Lower bounds from spin-reflection positivity for an acyclic C₁₂H₁₄ non-Kekulé diradical in the Pariser–Parr–Pople model

The molecule is C₁₂H₁₄, with the SMILES [CH2]C(=C)C(=C)C(=C)C(=C)C([CH2])=C. Its 12 carbons, numbered in that order, have one π orbital each, and the 11 bonds are 1–2–3, 4–5, 6–7, 8–9, 10–11, 2–4, 4–6, 6–8, 8–10 and 10–12. The Hamiltonian is H = −t Σ hᵢⱼ + U Σ nᵢ↑nᵢ↓ + Σ Vᵢⱼ(nᵢ − 1)(nⱼ − 1), where hᵢⱼ = Σσ (c†ᵢσ cⱼσ + h.c.) hops along a bond. Here t = 2.4 eV and U = 8 eV. The geometry is idealized as flat, with bonds of 1.4 Å and 120° angles; 1–2–4–6, 2–4–6–8, 4–6–8–10 and 6–8–10–11 are trans. The last sum has each pair of atoms once. At r Å apart, Vᵢⱼ is the screened form U/(2√(1 + 0.6117r²)) rounded to 0.01 eV, which at the shortest distances gives 2.70 eV at 1.40 Å, 1.87 eV at 2.42 Å and 1.66 eV at 2.80 Å.

E(M) is the lowest energy of this finite lattice model with 12 π electrons and Sᶻ = M, that is, with total spin at least M. We certify these energies and the spin gap.

Bounds are rounded outwards (lower ones down, upper ones up), unless marked ≈. Differences and percentages come from the printed numbers, and errors marked < are rounded up.

Atoms 1, 3, 4, 7, 8, 11 and 12 form one sublattice, against five in the other, and we start from half the difference, M = 1. Exchange particles and holes for the down spins, with a sign on one sublattice. A state becomes a 792×792 matrix W, indexed by the occupations a of seven up electrons and b of seven down holes. H acts as L(W) = TW + WT + D∘W, where T is the spinless hopping, ∘ multiplies entries, and D(a, b) = ½Σᵢⱼ Vᵢⱼ(aᵢ − bᵢ)(aⱼ − bⱼ) with Vᵢᵢ = 8 eV. Moving one electron from atom 1 to 2 costs D = 8 − 2.7 = 5.3 eV. The matrix V has no eigenvalue below 4.59 eV, so the cross term −a·Vb is minus a Gram matrix.

Replacing a Hermitian W by |W| can't raise that term and changes no other, so some lowest state has W₀ ⪰ 0 (Lieb). If W ≻ 0 and L(W) ⪰ eW, then E(1) tr(W₀W) = tr(W₀L(W)) ≥ e tr(W₀W). This matrix form of Barta's bound needs only 792×792 factorizations for 627,264 amplitudes. The Hückel levels are ±5.433, ±4.435, ±3.070, ±1.837, ±1.172 and 0 (twice) eV. W = 1 has L(W) = 2T, so the lowest seven give e ≈ 2×(−15.947) = −31.894 eV. The best determinant found gives −18.16829 eV and a converged Lanczos vector −20.07045 eV. Errors below are measured from the latter, as shares of the correlation energy between the two, 1.90216 eV.

The matrix exp(−βT) is a projected spin-density-wave state, and multiplying its entries by exp(−gD), a Jastrow factor, keeps it positive (β and g are in 1/eV). With tr W² = 1 and δ = 10⁻⁷ added to the diagonal, the largest e and the Rayleigh quotient bracket E(1) (a dash is below −100):

β | g = 0 | g = 0.02 | g = 0.05 | g = 0.07 | g = 0.1
0.2 | [−22.7, −16.0] | [−23.1, −15.5] | [−23.9, −14.4] | [−24.4, −13.5] | [−25.1, −12.2]
0.4 | [–, −18.2] | [−55, −18.5] | [−21.5, −18.4] | [−21.6, −18.1] | [−22.4, −17.2]
0.5 | [–, −18.1] | [−83, −18.6] | [−24.9, −18.9] | [−21.04, −18.8] | [−21.8, −18.2]
1 | [–, −17.3] | [–, −18.2] | [−50, −19.22] | [−36, −19.52] | [−25.7, −19.49]
2 | [–, −16.8] | [–, −17.9] | [−72, −19.0] | [−54, −19.47] | [−45, −19.62]
5 | [–, −16.7] | [–, −17.8] | [–, −18.9] | [–, −19.44] | [–, −19.60]

The best lower bound here, at β = 0.5 and g = 0.07, errs by 51%, and the best upper bound, at β = 2 and g = 0.1, by 24%. The latter state's own lower bound is worse than that of W = 1. Lanczos vectors grown from W = 1 needn't be positive, so δ is tuned for their lower bounds.

steps | least eigenvalue of W | δ | E(1) ≥ | error | E(1) ≤ | error
4 | −0.03 | 0.1 | −25.40 | 280% | −16.312 | 198%
8 | −0.01 | 0.03 | −22.11 | 107% | −19.229 | 44%
12 | −0.01 | 0.3 | −26.42 | 334% | −19.852 | 11%
16 | −0.007 | 0.1 | −27.73 | 403% | −20.050 | 1.1%
24 | −2×10⁻⁴ | 0.001 | −25.74 | 298% | −20.07038 | 0.0037%
32 | −10⁻⁵ | 10⁻⁴ | −20.77 | 37% | −20.07045 | <0.0006%

After 94 Lanczos steps, W's eigenvalues begin 0.847, 0.277, 0.203, 0.183 and 0.183, and 14 of the 792 are below 10⁻⁷. With δ = 10⁻⁹ it proves −20.07047 ≤ E(1) ≤ −20.07045 eV, in 5.4 s. Other sectors go the same way.

M | size of W | free electrons | E(M) ≥ | E(M) ≤ | E(M) − E(M − 1)
0 | 924 | −31.894 | −20.0705 | −20.0704 | –
1 | 792 | −31.894 | −20.0705 | −20.0704 | [−0.0001, 0.0001]
2 | 495 | −29.550 | −18.6037 | −18.6036 | [1.4667, 1.4669]
3 | 220 | −25.876 | −16.5444 | −16.5443 | [2.0592, 2.0594]
4 | 66 | −19.736 | −12.5879 | −12.5878 | [3.9564, 3.9566]
5 | 12 | −10.866 | −6.8077 | −6.8076 | [5.7801, 5.7803]
6 | 1 | 0.000 | 0.0000 | 0.0000 | [6.8076, 6.8077]

So E(1) belongs to a triplet, no state lies more than 0.0001 eV below it, and the lowest state of higher spin is 1.4667 to 1.4669 eV above it, against 2.344 eV for free electrons.